Sums of squares for the gap of a 4-state chain with a matrix-product ground state

On an infinite chain with the states |0⟩, |1⟩, |2⟩, |3⟩, Ω has amplitudes ⋯A(s₁)A(s₂)⋯, where
A(0) = [[1,0], [1,0]]
A(1) = [[1,2], [−1,0]]
A(2) = [[1,1], [−1,−2]]
A(3) = [[1,1], [−2,−1]]
In H = Σhᵢ, each h projects 2 adjacent sites on the kernel of their density matrix in Ω. Bound the bulk gap Δ.

All bounds are rounded outwards (lower ones down, upper ones up). The percentage width comes from the printed bounds, as does the factor after “at least”, which is rounded down.

The entries of A(s₁)A(s₂) give the 2-site states that occur in Ω:
(1,1): |00⟩ + |01⟩ + |02⟩ + |03⟩ + 3|10⟩ − |11⟩ − |12⟩ − 3|13⟩ + 2|20⟩ − |23⟩ + 2|30⟩ − |33⟩
(1,2): 2|01⟩ + |02⟩ + |03⟩ + 2|11⟩ − 3|12⟩ − |13⟩ + 2|21⟩ − |22⟩ + 2|31⟩ − |32⟩
(2,1): |00⟩ + |01⟩ + |02⟩ + |03⟩ − |10⟩ − |11⟩ − |12⟩ − |13⟩ − 3|20⟩ + |21⟩ + |22⟩ + 3|23⟩ − 3|30⟩ − |31⟩ − |32⟩
(2,2): 2|01⟩ + |02⟩ + |03⟩ − 2|11⟩ − |12⟩ − |13⟩ − 2|21⟩ + 3|22⟩ + |23⟩ − 4|31⟩ − |33⟩
They span 4 of 16 dimensions. Products of length 1 span all 2×2 matrices and 2 sites have exactly 4 zero-energy states. So on any longer stretch those differ only by their end indices, and Ω is the infinite chain's only one. The range of h is the orthogonal complement, spanned by these vectors:
|02⟩ − |03⟩
|20⟩ − |30⟩
|03⟩ + |32⟩ + |33⟩
|20⟩ + |23⟩ + |33⟩
|00⟩ + |01⟩ − |02⟩ − |03⟩
|01⟩ + |12⟩ + |22⟩ + |31⟩
|10⟩ + |11⟩ − |20⟩ − |21⟩
|10⟩ + |13⟩ + |21⟩ + |22⟩
|00⟩ + |03⟩ + |13⟩ + |22⟩ + |31⟩ + |32⟩ − |33⟩
|01⟩ − |03⟩ − |11⟩ − |21⟩ + |31⟩ − |32⟩ + |33⟩
|02⟩ + |10⟩ + |13⟩ − |22⟩ − |31⟩ − |32⟩ + |33⟩
|00⟩ − |10⟩ + |11⟩ + |12⟩ − |13⟩ + |22⟩ − |23⟩ − |32⟩

The transfer map E(X) = ΣA(s)XA(s)ᵀ is [[4,4,4,6], [−3,−3,−5,−3], [−3,−5,−3,−3], [7,4,4,5]] on X₁₁,X₁₂,X₂₁,X₂₂. From (x + 5)(x + 2)(x − 2)(x − 8) = 0 its top eigenvalue is λ = 8, with left eigenvector L = [[2,1], [1,2]] and right R = [[36,−15], [−15,44]]. The next in modulus is −5, so the correlation length is 2.13.

One site has density matrix [[216,−90,45,−108], [−90,364,−3,166], [45,−3,246,120], [−108,166,120,214]]/1040. A single mode Σₓe^(ikx)(Oₓ − ⟨O⟩)Ω is orthogonal to Ω, so Δ is at most its energy f/S, where f and S are the Fourier sums over all x of ⟨O₀†HOₓ⟩ and of the connected Cₓ = ⟨O₀†Oₓ⟩. Cₓ and S come from unrounded values. The 9 best distinct bounds from the |s⟩⟨t|, with k the best multiple of π/2 or π/3 for each O:
O | ⟨O⟩ | C₀, C₁, C₂ | f | k | S | Δ ≤
|0⟩⟨0| | 27/130 | 0.165, −0.0172, 0.0153 | 0.2005 + 0.02687 cos k | π | 15/52 | 0.602
|0⟩⟨1| | −9/104 | 0.343, −0.00316, 0.0152 | 0.463 + 0.0291 cos k | π | 0.416 | 1.05
|1⟩⟨0| | −9/104 | 0.200, −0.00316, 0.0152 | 0.218 + 0.0301 cos k | π | 0.274 | 0.686
|1⟩⟨1| | 7/20 | 91/400, −141/2600, 0.0136 | 0.2866 − 0.06143 cos k | π | 387/1040 | 0.936
|1⟩⟨2| | −3/1040 | 0.237, −0.0251, 0.0246 | 0.247 + 0.0175 cos k | π | 0.414 | 0.555
|2⟩⟨1| | −3/1040 | 0.350, −0.0251, 0.0246 | 0.4776 + 0.01642 cos k | π | 0.5275 | 0.875
|2⟩⟨2| | 123/520 | 0.181, 0.00871, 33/8450 | 0.2603 + 0.06081 cos k | π | 0.2006 | 0.995
|2⟩⟨3| | 3/26 | 0.192, −0.0348, 0.0235 | 0.256 − 0.0158 cos k | π | 501/1300 | 0.706
|3⟩⟨2| | 3/26 | 0.223, −0.0348, 0.0235 | 0.315 − 0.0177 cos k | π | 541/1300 | 0.800
Optimizing a plane wave of one tensor B that replaces the A's on 1, 2, 3, 4 sites (12, 48, 192, 768 parameters, 4 s) gives Δ ≤ 0.0804, 0.0740, 0.0738, 0.0737 at k = π.

Lower bounds. Let εₘ be the least nonzero level of m consecutive terms with open ends. Terms more than 1 apart commute, so their products are ≥ 0, and ‖h‖ ≤ 1. Squaring the block and adding its translates, as Knabe did, then gives Δ ≥ (mεₘ − 1)/(m − 1), which no length below makes positive. More flexibly, a semidefinite program makes Σᵢⱼhᵢhⱼ/(m − |i − j|) − γΣhᵢ/m + Y⊗1 − 1⊗Y ≥ 0 on the block, where Y acts on the excited states of m − 1 terms, within each class of strings that they connect. Over all translates Y cancels and only distant products are missing, so H² ≥ γH and Δ ≥ γ.
m | largest matrix | εₘ ≥ | unknowns in Y | γ | seconds
2 | 64 | 0.2644 | 78 | fails (≈ −0.059) | 0.06
3 | 256 | 0.2145 | 1830 | 0.0546 | 5

What mattered at m = 3. Each version of that inequality is limited by a worst block state (uncertified), whose products at distance 0, 1, … add up to about the best γ, in units of its energy. With Y = 0 it has 23, 54, 23% of its energy on successive terms, whereas Y forces equal shares.
version | products by distance | γ
Y = 0 | 1.000, −1.200, 0.078 | none
no products beyond distance 1 | 1.000, −1.050 | none
full | 1.0000, −0.9645, 0.0192 | 0.0546

So 0.0546 ≤ Δ ≤ 0.0737, a width of 26% of the upper bound. The level ε₃ exceeds Δ by a factor of at least 2.9. A ring of 7 sites has gap 0.135 (uncertified), but these bounds are for the infinite chain.